A moment bootstrap for the Hubbard model on the zigzag ladder at n = 8/5

Spin-½ electrons move on an infinite one-dimensional lattice. The bonds are of two types:
  α (first neighbours): j–(j+1), with t = 1
  β (second neighbours): j–(j+2), with t = 0.3
Each site has four bonds.

  H = −Σ_bonds t T_ij + Σ_sites U d_i,

with T_ij = Σ_σ (c†_iσ c_jσ + h.c.), n_i = n_i↑ + n_i↓ and d_i = n_i↑ n_i↓. Here U = 8. There are n = 8/5 electrons per site, and e is the ground-state energy per site. Which families of operators raise the lower bound on e most?

Bounds on e are rounded outwards (lower ones down, upper ones up), and a tiny safety margin can shift even round values. Gaps and percentages come from the rounded bounds.

For any operators O_a, the matrix ⟨O_a† O_b⟩ is positive semidefinite. The expectation values (moments) of a ground state averaged over the symmetries of H obey this. So the least energy of all symmetric moments that do, and that have the given density, is a lower bound, which a sum of squares certifies. The equation of motion
  [c_2↑, H] = −0.3 [c_0↑ + c_4↑] − [c_1↑ + c_3↑] + 8 n_2↓ c_2↑
suggests which O to try.

Positive density matrices on single bonds, kept throughout, give e ≥ 3.75999. At that optimum the amplitudes g = ⟨c†_i↑ c_j↑⟩ around a site have Σg² = 4 × 0.200² ≈ 0.160, about at Pauli's limit ⟨n↑⟩(1 − ⟨n↑⟩) = 0.800 × 0.200 ≈ 0.160. Operators are taken from windows: those of radius 0 to 3, counted in bonds, around the site 0 hold 1, 5, 9 and 13 sites. Taking as O every c_i and c†_i in the largest window gives 4.22941. That optimum has Σg² = 2 × 0.172² + 2 × 0.099² ≈ 0.079. The site is empty, spin up, spin down or doubly occupied with probabilities 0, 0.200, 0.200 and 0.600, for which Cauchy–Schwarz allows 0.200(√0 + √0.600)² ≈ 0.120. Adding b_iσ = (2n_i,−σ − 1)c_iσ gives 4.23108. With windows of radius 0, 1, 2 and 3 this bound is 3.75999, 4.22666, 4.22952 and 4.23108.

Upper bounds come from trial states. Uncorrelated sites, filled at random so as to minimize just the on-site terms, have energy 4.8. A Hartree–Fock state (local spins up to 0.20, a net spin of 0.20 per site) gives e ≤ 4.25067. Matrix-product states of bond dimension 16, 40 and 100 give e ≤ 4.25073, 4.25068 and 4.25067, the last with Sᶻ = 1/5 per cell. A gap is the distance from a lower bound to 4.25067, relative to the energy 4.8 − 4.25067 = 0.54933 gained over the uncorrelated sites.

Each round now tries every remaining family and keeps the best. One-site operators fill the window of radius 2, and the others that of radius 1, which has 7 bonds. Here a pair i, j is a bond; a triple i, j, k is any three connected sites; l is two bonds from i; ñ_i = n_i − 1; S is the spin. Adjoints and all spin components are included. The 4-site ρ is the density matrix of the sites 0 1 2 3. A ground state also has ⟨[H, O]⟩ = 0, which is tried for number-conserving O of low degree whose equation needs no new moments. Trials above a size limit were skipped. Each entry is the rise of the rounded lower bound, in percent of the distance 0.01959 from 4.23108 to the upper bound, and 0 stands for anything under 0.05.
family | new moments at first | round 1 | round 2 | round 3 | round 4 | round 5
{n_i, n_i², S_i, c†_i c_j} | 76 | 6.8 | 1.9 | 0.3 | 0.2 | 0
{c_i c_i, c_i c_j} | 32 | 0 | 0 | 0.1 | 0.1 | 0
ñ_i c_j | 75 | 18.0 | 2.8 | 1.1 | 0.8 | kept
S_i c_j | 87 | 45.0 | kept | kept | kept | kept
c†_i c_j c_j | 79 | 0.1 | 4.0 | 1.0 | 0.5 | 0.3
S_i b_j | 87 | 43.8 | 3.0 | 1.7 | kept | kept
c†_i c_j c_k | 440 | 24.8 | 8.1 | kept | kept | kept
ñ_i ñ_j c_k | 315 | 0 | 0.3 | 0.5 | 0.4 | not tried
ñ_i c_l | 55 | 0 | 0 | 0.6 | 0.6 | 0.3
S_i c_l | 58 | 0.1 | 1.9 | 0.5 | 0.5 | 0.2
4-site ρ | 451 | 9.6 | 3.0 | 0.5 | 0.3 | 0.1
⟨[H, O]⟩ = 0 | 0 | no equations | no equations | 0.1 | 0.1 | 0
Once S_i c_j is in, the gain from c†_i c_j c_j grows from 0.1% to 4.0%. Once S_i c_j is in, the gain from S_i c_l grows from 0.1% to 1.9%. Most of what S_i b_j offered in round 1 is also supplied by S_i c_j. Most of what c†_i c_j c_k offered in round 1 is also supplied by S_i c_j.

In the ladder each row adds to those above it. The last columns are some uncertified means at one optimum. Sums and limits use their unrounded values.
added | moments | largest matrix | seconds for this solve alone | lower bound | gap | T_ij on α | T_ij on β | S_i·S_j on α | S_i·S_j on β | Σg² | its Cauchy–Schwarz limit
bonds only | 18 | 4 | <0.1 | 3.75999 | 89% | 0.800 | 0.800 | 0.000 | 0.000 | 0.160 | 0.120
c_i | 28 | 13 | <0.1 | 4.22941 | 3.9% | 0.690 | −0.398 | −0.009 | −0.031 | 0.079 | 0.120
b_i | 48 | 26 | <0.1 | 4.23108 | 3.6% | 0.694 | −0.417 | −0.035 | −0.126 | 0.082 | 0.120
S_i c_j | 135 | 40 | 0.1 | 4.23990 | 2.0% | 0.633 | −0.244 | 0.013 | 0.024 | 0.058 | 0.121
c†_i c_j c_k | 582 | 88 | 2 | 4.24149 | 1.7% | 0.623 | −0.215 | 0.013 | 0.024 | 0.054 | 0.121
S_i b_j | 804 | 102 | 3 | 4.24182 | 1.6% | 0.620 | −0.207 | 0.013 | 0.026 | 0.053 | 0.121
ñ_i c_j | 883 | 116 | 4 | 4.24197 | 1.6% | 0.618 | −0.200 | 0.014 | 0.029 | 0.053 | 0.121
c†_i c_j c_j | 969 | 130 | 4 | 4.24202 | 1.6% | 0.618 | −0.198 | 0.014 | 0.029 | 0.053 | 0.121

From the bound 4.24202 after round 5, leaving out b_i costs 0.00143; c_i costs 0.00139; c†_i c_j c_k costs 0.00085; S_i b_j costs 0.00018; ñ_i c_j costs 0.00011; S_i c_j costs 0.00007; c†_i c_j c_j costs 0.00005.

The gap 0.00865 of the best bound splits among the terms of H by the difference of their uncertified means:
term | coefficient per site | mean in the bound | in the best trial state | part of the gap
d_i | 8 | 0.60002 | 0.60000 | −0.00016
T_ij on α bonds | −1 | 0.61765 | 0.60546 | 0.01219
T_ij on β bonds | −0.3 | −0.19847 | −0.18710 | −0.00341
These approximate parts add up to 0.00862.

Result: 4.24202 ≤ e ≤ 4.25067, a gap of 1.6%.